Intermediate Hamiltonians for the exponential well

In the continuum in three dimensions, H = −∇² + V(r) (ħ = 1, mass ½), with V(r) = −3e^(−r). Bound the lowest level E with ℓ = 0, by splitting off a solvable Coulomb Hamiltonian H₀ and projecting the rest on N functions. Errors, in brackets, are relative to the binding energy.

Bounds are rounded outwards (lower ones down, upper ones up), and the Sturmians' κ and Z in the safe direction. Errors come from the printed numbers.

Write H = H₀ + W with W > 0. By Cauchy–Schwarz, W ≥ Σ|i⟩(B⁻¹)ᵢⱼ⟨j| for any N functions, where Bᵢⱼ = ⟨i|1/W|j⟩. Bazley takes H₀'s lowest eigenstates, so the levels are bounded below by those of an N×N matrix, but capped at the first level of H₀ that is left out. Ritz's upper bound uses ⟨i|W|j⟩ in place of B⁻¹. Integrals and eigenvalues are enclosed in interval arithmetic, and errors are measured from the middle of a validated node count's interval. The tables give that matrix's lowest eigenvalue, the cap, and the resulting bounds.

For ℓ = 0, −0.133410 < E < −0.133409. The base potential −1.2/r leaves W = 1.2/r − 3e^(−r). H₀'s levels begin −0.36, −0.09 and −0.04, and its first two reduced radial functions are r e^(−3r/5) and (1 − 3r/10)r e^(−3r/10). In the first, ⟨1/W⟩ ≈ 5.55245, whose inverse 0.180101 replaces ⟨W⟩ = 7758/33275 ≈ 0.233148. For N = 2, with normalized functions, B ≈ [[5.552453, 0.1262787], [0.1262787, 8.668045]] and B⁻¹ ≈ [[0.180160, −0.00262463], [−0.00262463, 0.115405]].
N | matrix's lowest | cap | lower | Ritz
1 | −0.1799 | −0.09 | −0.180 (35%) | −0.1268 (5.0%)
2 | −0.1799 | −0.04 | −0.180 (35%) | −0.1274 (4.5%)
3 | −0.1798 | −9/400 | −0.180 (35%) | −0.1275 (4.4%)
4 | −0.1798 | −9/625 | −0.180 (35%) | −0.1275 (4.4%)
6 | −0.1798 | −9/1225 | −0.180 (35%) | −0.1275 (4.4%)

Bound Coulomb states are not complete, but the Sturmians Sₙ, which are r e^(−κr) times Laguerre polynomials orthonormal in the weight 1/r, are. With a base −Z/r, they make H₀ + κ² diagonal, with entries 2κ(n + 1) − Z for n = 0, 1, …. Projecting W on Sₙ/r then proves E ≥ −κ² if that diagonal plus B⁻¹ is positive, and no omitted entry is negative. Any Z ≥ 1.2 keeps W positive, and Z is taken about as large as the omitted entries allow. The Ritz column uses its own κ, at which −κ² is its result. For N = 1, κ = 0.395 and Z = 1.57 give the entries −0.78 and 0.01, and B⁻¹ ≈ 0.780832 lifts the first to 0.00083. For N = 2, κ = 0.378 and Z = 2.2 give the entries −1.444, −0.688 and 0.068. Then B ≈ [[0.673969, 0.125479], [0.125479, 0.575344]], and the sum [[0.102544, −0.337292], [−0.337292, 1.12365]] has determinant 0.0015.
N | κ | Z | lower | Sturmian Ritz | time
1 | 0.395 | 1.57 | −0.157 (18%) | none found | 50 ms
2 | 0.378 | 2.2 | −0.1429 (7.1%) | −0.119 (11%) | 0.1 s
3 | 0.3714 | 2.9 | −0.1380 (3.4%) | −0.1291 (3.2%) | 0.3 s
4 | 0.3687 | 3.6 | −0.1360 (1.9%) | −0.1293 (3.1%) | 0.3 s
6 | 0.36604 | 5.1 | −0.13399 (0.44%) | −0.1306 (2.1%) | 0.6 s
From below, one Sturmian beats the best result with six bound states.